Lattice gas on the trillium lattice, with V₁, V₂, V₃ and W

The infinite trillium lattice has sites (2,1,−1), (0,0,0), (−1,2,1), (1,−1,2), repeated with periods (4,0,0), (0,4,0) and (0,0,4), with metric R² = x² + y² + z². Each site has an occupation n = 0 or 1, and H = Σ V nᵢnⱼ + Σ W nᵢnⱼnₖ, counting each pair once, with couplings labelled by symmetry class. W acts on every image of the equilateral triangle (−2,1,−1), (0,0,0), (−1,2,1) (1 per site).

class | R² | example | pairs per site
1 | 6 | (2,1,−1) to (0,0,0) | 3
2 | 14 | (0,0,0) to (3,2,1) | 6
3 | 16 | (0,0,0) to (4,0,0) | 3

Bound the least energy per site E₀ at each density θ from 0 to 1/2, for (V₁, V₂, V₃, W) = (20, 4, 2, 5).

With spatial averages θ = ⟨n⟩, P = ⟨nᵢnⱼ⟩ and T = ⟨nᵢnⱼnₖ⟩, the energy per site is E = 3V₁P₁ + 6V₂P₂ + 3V₃P₃ + WT. An inequality that holds in every state of a small cluster can be averaged over all the cluster's symmetry images. That makes it a linear constraint on these moments in any configuration, periodic or not. Below, a, b, c, … are the values on a cluster's sites, in order, and brackets give the classes of their pairs. Coexisting domains of two structures attain the chord between their points (θ, E). Kanamori's method proves a chord to be E₀ by writing E minus the chord as a sum of nonnegative terms.

For (20, 4, 2, 5), E = 60P₁ + 24P₂ + 6P₃ + 5T. A search of periodic cells suggests these structures, with moments (θ, P₁, P₂, P₃, T):
I: the empty lattice; (0, 0, 0, 0, 0); E = 0
II: particles only where x − y − z ≡ 2 mod 8 (8-site cell, space group R32); (1/8, 0, 0, 0, 0); E = 0
III: particles only where y − z ≡ 0 mod 6 (12-site cell, space group C222₁); (1/6, 0, 0, 1/18, 0); E = 1/3
IV: particles only where x ≡ 0 mod 4 (4-site cell, space group R32); (1/4, 0, 0, 1/4, 0); E = 3/2
V: particles only where z ≡ 0 mod 3 (12-site cell, space group P4₁2₁2); (1/3, 0, 1/9, 2/9, 0); E = 4
VI: particles only where z ≡ 0, 2 mod 5 (20-site cell, space group P4₃2₁2); (2/5, 1/15, 2/15, 4/15, 0); E = 44/5
VII: particles only where z ≡ 0 mod 2 (4-site cell, space group C222₁); (1/2, 1/6, 1/6, 1/2, 0); E = 17

Chord I–II is exact, as E = 60P₁ + 24P₂ + 6P₃ + 5T ≥ 0.
On the 13-site cluster a (1,−1,−2), b (−2,1,−1), c (2,1,−1), d (0,0,0), e (4,0,0), f (0,4,0), g (−1,−2,1), k (−1,2,1), l (3,2,1), m (1,−1,2), o (1,3,2), p (2,1,3), r (0,0,4), add these lines, whose means follow the arrows:
  2(a + b + g) − 3(e + f + r) − 4(c + d + k + l + m + o + p) → −31θ
  6(cl + ko + lo + lp + mp + op) + 4(cd + ce + dk + dm + el + fk + fo + mr + pr) − (ac + bk + gm) → 69P₁
  6(co + kp + lm) + 5(ck + cm + km) + 4(dl + do + dp + ep + fl + or) + 3(cf + em + kr) + 2(ab + ag + bg) → 72P₂
  6(cp + kl + mo) + 3(de + df + dr) − (am + bc + gk) → 24P₃
  4(eo + fp + lr) − 2(ak + al + bm + bo + cg + gp) → 0, in a further class 4, with R² = 22
  3(cr + ek + fm) − (af + br + eg) − 2(ap + bl + go) → 0, in a further class 5, with R² = 30
  2(ef + er + fr) − 2(ao + bp + gl) → 0, in a further class 6, with R² = 32
  −(acd + bdk + dgm) − 4(cel + fko + lop + mpr) → −19T
Over 2¹³ states the least sum is −4, so L₁ = 4 − 31θ + 69P₁ + 72P₂ + 24P₃ − 19T ≥ 0.
On a cluster of 17 sites, optimized weights (not listed), checked on all 2¹⁷ states, give L₂ = 14 − 101θ + 160P₁ + 178P₂ + 53P₃ − 31T ≥ 0.
Chord II–III is not proved: E − (8θ − 812/781) = (182/781)L₁ + (6/781)L₂ + (33342/781)P₁ + (4572/781)P₂ + (7549/781)T ≥ 0 falls 31/781 short, at moments (124/781, 0, 0, 30/781, 0) for which no structure was found.
On the 7-site cluster a (2,1,−1), b (0,0,0), c (4,0,0), d (3,−2,1), e (3,2,1), f (1,−1,2), g (2,1,3) [ab, ac, ae, bf, cd, ce, df, eg, fg in class 1; ad, af, bd, be, bg, cf, cg, dg, ef in 2; ag, bc, de in 3], the integer N = a+b+c+d+e+f+g has ⟨N⟩ = 7θ and ⟨N²⟩ = 7θ + 18P₁ + 18P₂ + 6P₃, so (N−1)(N−2) ≥ 0 gives L₃ = 1 − 7θ + 9P₁ + 9P₂ + 3P₃ ≥ 0.
Chord III–IV is exact, as E − (14θ − 2) = 2L₃ + 42P₁ + 6P₂ + 5T ≥ 0.
On a (2,1,−1), b (0,0,0), c (4,0,0), d (3,2,1), e (1,−1,2) [ab, ac, ad, be, cd in 1; ae, bd, ce, de in 2; bc in 3], N = a+b+c+d+e has ⟨N⟩ = 5θ and ⟨N²⟩ = 5θ + 10P₁ + 8P₂ + 2P₃, so (N−1)(N−2) ≥ 0 gives L₄ = 1 − 5θ + 5P₁ + 4P₂ + P₃ ≥ 0.
Chord IV–V is exact, as E − (30θ − 6) = 6L₄ + 30P₁ + 5T ≥ 0.
On (−2,1,−1), (0,0,0), (−1,2,1) [all pairs in class 1], (a+b+c−1)(a+b+c−2) ≥ 0 gives L₅ = 1 − 3θ + 3P₁ ≥ 0.
On the tetrahedron a (0,0,0), b (3,2,1), c (1,3,2), d (2,1,3) [bc, bd, cd in 1; ab, ac, ad in 2], N = a+b+c+d has ⟨N⟩ = 4θ and ⟨N²⟩ = 4θ + 6P₁ + 6P₂, so (N−1)(N−2) ≥ 0 gives L₆ = 1 − 4θ + 3P₁ + 3P₂ ≥ 0.
On the sites of L₃, N = a+b+c+d+e+f+g has ⟨N⟩ = 7θ and ⟨N²⟩ = 7θ + 18P₁ + 18P₂ + 6P₃, so (N−2)(N−3) ≥ 0 gives L₇ = 3 − 14θ + 9P₁ + 9P₂ + 3P₃ ≥ 0.
Chord V–VI is exact, as E − (72θ − 20) = 12L₅ + 2L₆ + 2L₇ + 5T ≥ 0.
On the sites of L₃, N = a+b+c+d+e+2f+g has ⟨N⟩ = 8θ and ⟨N²⟩ = 10θ + 24P₁ + 24P₂ + 6P₃, so (N−3)(N−4) ≥ 0 gives L₈ = 6 − 23θ + 12P₁ + 12P₂ + 3P₃ ≥ 0.
Chord VI–VII is exact, as E − (82θ − 24) = 12L₅ + 2L₈ + 5T ≥ 0.

So at chemical potential μ the ground state has θ = 1/4 for 14 < μ < 30, θ = 1/3 for 30 < μ < 72 and θ = 2/5 for 72 < μ < 82. This leaves out the structures next to an unproved chord. A linear program at fixed θ also bounds E₀, starting from the range that the one-site moment leaves each term alone (Fréchet's inequalities). The table gives its bound at the θ of II, III, IV, V, VI and VII as larger clusters are admitted, and the worst gap there, relative to the 167/27 by which V beats a random arrangement with the same θ, which has E = 275/27.

θ | 1/8 | 1/6 | 1/4 | 1/3 | 2/5 | 1/2 | gap
each term alone (Fréchet) | 0 | 0 | 0 | 0 | 0 | 0 | 275%
plus L on ≤ 3 sites | 0 | 0 | 0 | 0 | 4 | 10 | 113%
plus L on ≤ 4 sites | 0 | 0 | 0 | 8/3 | 36/5 | 14 | 49%
plus L on ≤ 5 sites | 0 | 0 | 3/2 | 4 | 8 | 14 | 49%
plus L on ≤ 7 sites | 0 | 1/3 | 3/2 | 4 | 44/5 | 17 | 0
plus L on ≤ 13 sites | 0 | 1/3 | 3/2 | 4 | 44/5 | 17 | 0
plus L on ≤ 17 sites | 0 | 1/3 | 3/2 | 4 | 44/5 | 17 | 0

The searches whose results were kept took 1 s.